Barta bounds for the 4pπ level of LiH³⁺ at R = 2

An electron in ℝ³ has H = −½Δ − 3/r_A − 1/r_B in atomic units, with A and B fixed 2 apart. With ξ = (r_A+r_B)/2 and η = (r_B−r_A)/2, 4pπ is ρe^(iφ)f(ξ)g(η), in cylindrical ρ and φ, where f has 2 nodes and g has no node. We enclose its energy E without any integral.

Bounds are rounded outwards (lower ones down, upper ones up). Gaps come from the printed bounds.

For E = −(1/2)p², 2r_Ar_B(H−E) acts on fg as the sum of
X = −(ξ²−1)∂² − 4ξ∂ + p²(ξ²−1) − 8ξ and Y = −(1−η²)∂² + 4η∂ + p²(1−η²) − 4η.
X's third eigenvalue α and Y's lowest β grow with p and cancel at 4pπ, so α + β ≥ 0 at some p proves E ≥ −(1/2)p². Barta's inequality, applied between the nodes, keeps them within the ranges of Xf/f and Yg/g for trial functions with the right numbers of nodes. These ratios have poles unless Xf and Yg vanish at the nodes.

From below, take p = 0.945, t = (ξ−1)/(ξ+1) in [0,1), and f = (ξ+1)^(2.24) e^(−0.945ξ)h(t). Then Xf/f has the term (1.89×4.24 − 8)ξ ≥ 0.0136, and the rest is −8.7136 − 7.2576t − [t(1−t)²h″ + (2 − 1.3t − 4.48t²)h′]/h. Put h = (t−0.344)(t−0.631)exp(∫v dt) with v ≈ 0.0293 + 0.0028t, which makes Xf vanish at 0.344 and 0.631. That makes the rest
0.2114 − 0.0947t + 0.0415t² − 0.0020t³ − 0.0001t⁴ − (8×10⁻⁶)t⁵,
which runs from 0.2114 at t = 0 to 0.1561 at 1. Adding the ξ term's 0.0136, α ≥ 0.169.
Put g = exp(∫v dη) with v = 0.98. Then Yg/g = 0.8930 − 4η − 0.8930η² − (1−η²)(0.9604) + 4η(0.98)
= −0.0674 − 0.08η + 0.0674η²,
whose turning and end values are 0.0800 at η = −1, −0.0911 at 0.59 and −0.0800 at 1. So β ≥ −0.092, α + β ≥ 0.077, and E ≥ −(1/2)(0.945)² ≥ −0.4466. Here and below, coefficients are shown rounded, but each step and value uses the exact ones.

From above, take p = 0.935, and f = (ξ+1)^(2.27) e^(−0.935ξ)h(t). Then Xf/f has the term (1.87×4.27 − 8)ξ ≤ −0.0151, and the rest is −8.7849 − 7.4229t − [t(1−t)²h″ + (2 − 1.2t − 4.54t²)h′]/h. Put h = (t−0.351)(t−0.636)exp(∫v dt) with v ≈ 0.0756 − 0.0418t, which makes Xf vanish at 0.351 and 0.636. That makes the rest
−0.0935 + 0.3695t − 0.3271t² − 0.0009t³ + 0.0098t⁴ − 0.0017t⁵,
whose turning and end values are −0.0935 at t = 0, 0.0116 at 0.57 and −0.0440 at 1. Adding the ξ term's −0.0151, α ≤ −0.003.
Put g = exp(∫v dη) with v = 1. Then Yg/g = 0.8742 − 4η − 0.8742η² − (1−η²)(1) + 4η(1)
= −0.1258 + 0.1258η²,
whose turning and end values are 0.0000 at η = −1, −0.1258 at 0 and 0.0000 at 1. So β ≤ 0.000, α + β ≤ −0.003, and E ≤ −(1/2)(0.935)² ≤ −0.4371.

At p = 0.945, α's floor 0.169 becomes −0.64 with the node 0.344 at 0.334, −2.21 with the node 0.344 at 0.354, −6.51 with the node 0.631 at 0.621 and −1.42 with the node 0.631 at 0.641. At p = 0.945, β's floor −0.092 becomes −4.00 without the coefficient 0.98. Without (ξ+1)^(2.24), Xf/f would fall like −4.22ξ and give no bound.

Tuning p, the nodes and the polynomials in the two exponents, of the listed degrees in t and η, gives these bounds on E. It starts from a fit to the finite-difference results below. The slack is how far the floors lie under α and β at the true p.
degrees | lower | upper | gap/(−E) | slack under α, β | time
2, 0 | −0.585 | −0.331 | 57% | 2×10⁻⁵, 4 | 80 ms
2, 1 | −0.4424 | −0.4393 | 0.70% | 2×10⁻⁵, 0.01 | 60 ms
3, 2 | −0.44205 | −0.44177 | 0.063% | <10⁻⁶, 0.003 | 60 ms
3, 3 | −0.441974 | −0.441933 | 0.0093% | <10⁻⁶, 0.0003 | 60 ms
4, 4 | −0.4419660 | −0.4419616 | 0.0010% | <10⁻⁶, 5×10⁻⁵ | 70 ms
5, 6 | −0.441964367 | −0.441964301 | 1.5×10⁻⁵% | <10⁻⁶, <10⁻⁶ | 90 ms

Finite differences, uncertified, give E ≈ −0.441964 and α = −β ≈ 0.08394, with f vanishing at t ≈ 0.347 and 0.633. At degree 1, the best Yg/g touches its floor at 0.41 (weight 1.00), the weights being the Lagrange multipliers of the search for the highest floor. As a distribution these have ⟨η⟩ = 0.41 and ⟨η²⟩ = 0.17, against the true 0.36 and 0.28.